Weighted cluster bounds for the Emery model on the Cu₂O₃ ladder

Spin-½ holes move on an infinite one-dimensional lattice with sites A, B, C, D and E in each cell. A and B are copper, and the rest oxygen. Each cell's bonds, with the far end's cell offset in brackets, are of two types:
  α (Cu–O): A–C, B–D, C–A(1), D–B(1)
  β (Cu–O): A–E, B–E
Coordination numbers are 3 for A and B, and 2 for C, D and E.

  H = Σ_bonds [−t T_ij + V n_i n_j] + Σ_sites [U d_i + ε n_i],

with T_ij = Σ_σ (c†_iσ c_jσ + h.c.), n_i = n_i↑ + n_i↓ and d_i = n_i↑ n_i↓. Here t = 1 and V = 1; U = 10, ε = 0 on A and B; U = 0, ε = 2 on C, D and E. There are n = 3/10 holes per site, or 3/2 per cell, and e is the ground-state energy per site. How well do clusters of 2 to 8 sites bound e from below?

Bounds are rounded outwards (lower ones down, upper ones up), and levels are rounded down unless marked “about”. Unless stated otherwise, gaps and percentages come from the printed numbers.

Single bonds. Sharing each site's terms equally among its bonds writes H − μ Σ n_i, with μ = −1.6, as a sum of two-site operators h.
  α, 4 per cell (1 = A, 2 = C): h = −T_12 + n_1 n_2 + (10/3) d_1 + (8/15) n_1 + 1.8 n_2. Its covalent and two ionic singlets form [[10/3, −√2, −√2], [−√2, 4.4, 0], [−√2, 0, 3.6]]. With N = 0 to 4 holes the lowest levels are 0, 7/6 − (1/30)√1261 ≥ −0.0171, 1.6108, 43/6 − (1/30)√1861 ≥ 5.7286 and 12.
  β, 2 per cell (1 = A, 2 = E): the same h as α.
A cell has ⟨Σ n_i⟩ = 1.5, so e ≥ [4 × (−0.0171) + 2 × (−0.0171) − 1.6 × 1.5]/5 ≥ −0.5006.

Upper bounds come from trial states. Uncorrelated sites, filled at random so as to minimize just the on-site terms, have energy 0. A Hartree–Fock state (local spins up to 0.29, a net spin of 0.15 per site) gives e ≤ −0.3161. Matrix-product states of bond dimension 16, 40 and 100 give e ≤ −0.3227, −0.3301 and −0.3315. A gap is the distance from a lower bound to −0.3315, relative to the energy 0.3315 gained over the uncorrelated sites.

Anderson's clusters. Averaging a ground state over the lattice's symmetries keeps its energy and gives equivalent terms equal means. The equivalent sites are A ~ B and C ~ D. So if a cluster operator h has the same total coefficient, for each type of term, as one cell of H − μ Σ n_i, then 5e − 1.5μ = ⟨h⟩, which is at least the lowest level λ of h over all sectors of particle number and Sᶻ. Each bound has its own best μ, and a cluster's means refer to a mixture of the lowest states of h with the right density. The table gives the lower bound on e when each total is shared equally, and when the shares are optimized. Sites are named by position, so B1 is site B of cell 1.
row | sites | shape | bonds | largest sector | equal weights | optimized | gap | seconds
(a) | A0 C0 E0 | path | 1α 1β | 9 | −0.4938 | −0.4938 | 49% | <0.1
(b) | A0 B0 C0 E0 | path | 1α 2β | 36 | −0.5464 | −0.4606 | 39% | <0.1
(c) | C0 A1 C1 E1 | star | 2α 1β | 36 | −0.4938 | −0.4938 | 49% | <0.1
(d) | A0 B0 C0 D0 E0 | path | 2α 2β | 100 | −0.4516 | −0.4516 | 36% | <0.1
(e) | C0 A1 B1 C1 E1 | tree | 2α 2β | 100 | −0.4736 | −0.4464 | 35% | <0.1
(f) | C0 D0 A1 B1 C1 E1 | tree | 3α 2β | 400 | −0.4470 | −0.4427 | 34% | 0.2
(g) | A0 C0 A1 B1 C1 E1 | tree | 3α 2β | 400 | −0.4320 | −0.3954 | 19% | 0.4
(h) | C0 D0 A1 B1 C1 D1 E1 | tree | 4α 2β | 1225 | −0.4389 | −0.4389 | 32% | 0.3
(i) | A0 C0 A1 B1 C1 E1 A2 | tree | 4α 2β | 1225 | −0.3805 | −0.3717 | 12% | 0.7
(j) | A0 B0 C0 D0 E0 A1 B1 E1 | 8-ring | 4α 4β | 4900 | −0.3731 | −0.3731 | 13% | 2
(k) | A0 C0 D0 A1 B1 C1 D1 E1 | tree | 5α 2β | 4900 | −0.4282 | −0.3831 | 16% | 9
With equal weights (b), (h) and (k) each lose to some smaller cluster. Optimized, (i) with 7 sites beats every equal-weight row.

Number the sites as listed, from 1. Row (b) has bonds α 13, β 14 24. Its optimized weights, at μ = −1.2, round to
  h = −4 T_13 − 0.94 T_14 − 1.06 T_24 + 9.89 d_1 + 10.11 d_2 + 4 n_1 n_3 + 1.4 n_1 n_4 + 0.6 n_2 n_4 + 6.4 n_3 + 3.2 n_4 + 2.29 n_1 + 0.11 n_2.
With 0, 1, 2, … holes the lowest levels are about 0.00, −0.502, −0.505, 3.45, 8.64, 14.67, 26.26, 43.40, 68.00. The proved minimum gives e ≥ [−0.5046 − 1.2 × 1.5]/5 ≥ −0.4610. A separate certificate, not shown, has less rounded coefficients, and its own minimum over all particle numbers gives −0.4606.

Row (f) has bonds α 13 24 35, β 36 46. Its optimized weights, at μ = −1.18, round to
  h = −2.3(T_13 + T_35)/2 − 1.7 T_24 − 1.04 T_36 − 0.96 T_46 + 10.8 d_3 + 9.2 d_4 + 3.48(n_1 n_3 + n_3 n_5)/2 + 0.52 n_2 n_4 + 1.03 n_3 n_6 + 0.97 n_4 n_6 + 3.44(n_1 + n_5)/2 + 2.92 n_2 + 3.18 n_6 + 1.25 n_3 + 1.11 n_4.
The levels are about 0.00, −0.444, −0.443, 1.24, 3.36, 5.70, 7.80, 11.52, 15.17, 21.69, 32.77, 46.49, 67.80. The proved minimum gives e ≥ [−0.4436 − 1.18 × 1.5]/5 ≥ −0.4428. A separate certificate with less rounded coefficients gives −0.4427.

Row (g) has bonds α 12 23 35, β 36 46. Its optimized weights, at μ = −0.3, round to
  h = −1.55 T_12 − 2.15 T_23 − 0.3 T_35 − 1.12 T_36 − 0.88 T_46 + 4.81 d_1 + 12.94 d_3 + 2.25 d_4 + 1.47 n_1 n_2 + 1.3 n_2 n_3 + 1.23 n_3 n_5 + 1.58 n_3 n_6 + 0.42 n_4 n_6 + 4.91 n_2 − 0.31 n_5 + 2.3 n_6 + 0.13 n_1 + 0.42 n_3 + 0.05 n_4.
The levels are about 0.00, −1.20, −1.527, −1.525, −1.537, −0.56, 1.56, 5.40, 9.53, 15.99, 24.53, 36.93, 59.00. The proved minimum gives e ≥ [−1.5374 − 0.3 × 1.5]/5 ≥ −0.3975. A separate certificate with less rounded coefficients gives −0.3954.

Row (i) has bonds α 12 23 35 57, β 36 46. In its certificate, at μ = −0.42, h is the sum over rows of the coefficient times the average of the operators.
operators | equal share | mean at equal shares (uncertified) | optimized coefficient, rounded
T_ij on α bonds, total −4:
  T_12, T_57 | 1/2 | 0.52 | −1.73
  T_23, T_35 | 1/2 | 0.52 | −2.27
T_ij on β bonds, total −2:
  T_36 | 1/2 | 0.52 | −1.14
  T_46 | 1/2 | 0.52 | −0.86
d_i on A and B, total 20:
  d_1, d_7 | 1/2 | 0.0006 | 5.03
  d_3 | 1/4 | 0.01 | 12.46
  d_4 | 1/4 | 0.0006 | 2.51
n_i n_j on α bonds, total 4:
  n_1 n_2, n_5 n_7 | 1/2 | 0.02 | 1.4
  n_2 n_3, n_3 n_5 | 1/2 | 0.04 | 2.6
n_i n_j on β bonds, total 2:
  n_3 n_6 | 1/2 | 0.04 | 1.29
  n_4 n_6 | 1/2 | 0.02 | 0.71
n_i on A and B, total 0.84:
  n_1, n_7 | 1/2 | 0.49 | 0.27
  n_3 | 1/4 | 0.56 | 0.44
  n_4 | 1/4 | 0.49 | 0.13
The terms that leave no choice add 4.84(n_2 + n_5)/2 + 2.42 n_6.
The levels are about 0.00, −0.98, −1.228, −1.229, −1.03, 0.88, 2.84, 5.55, 9.57, 14.52, 19.41, 24.48, 29.51, 39.25, 60.20. The proved minimum gives e ≥ [−1.2286 − 0.42 × 1.5]/5 ≥ −0.3718. A separate certificate with less rounded coefficients gives −0.3717. Equal weights let ⟨n_3⟩ exceed ⟨n_4⟩ by 0.07, and the optimum brings both to about 0.52.

Reweighting (i) gains 0.0088, or 18% of its gap at equal weights. By the unrounded bounds of separate runs, reweighting only n_i n_j gives 64% of that gain, only d_i gives 62%, only n_i gives 10% and only T_ij gives under 1%. Reweighting all but n_i n_j gives 98%, all but d_i gives 66%, all but n_i gives 97% and all but T_ij gives 96%.

The gap 0.0402 of (i) splits among the terms of H by the difference of their uncertified means:
term | coefficient per site | mean in the bound | in the best trial state | part of the gap
T_ij on α bonds | −0.8 | 0.4924 | 0.4497 | 0.0342
T_ij on β bonds | −0.4 | 0.4925 | 0.4064 | 0.0344
d_i on A and B | 4 | 0.0019 | 0.0011 | −0.0032
n_i n_j on α bonds | 0.8 | 0.0242 | 0.0257 | 0.0012
n_i n_j on β bonds | 0.4 | 0.0242 | 0.0220 | −0.0009
n_i on C and D | 0.8 | 0.1522 | 0.1365 | −0.0126
n_i on E | 0.4 | 0.1522 | 0.1199 | −0.0129

Result: −0.3717 ≤ e ≤ −0.3315, a gap of 12%. The lower bound comes from the separate certificate for row (i). The best mean-field energy found, −0.3161, is too high by 0.0154 to 0.0556.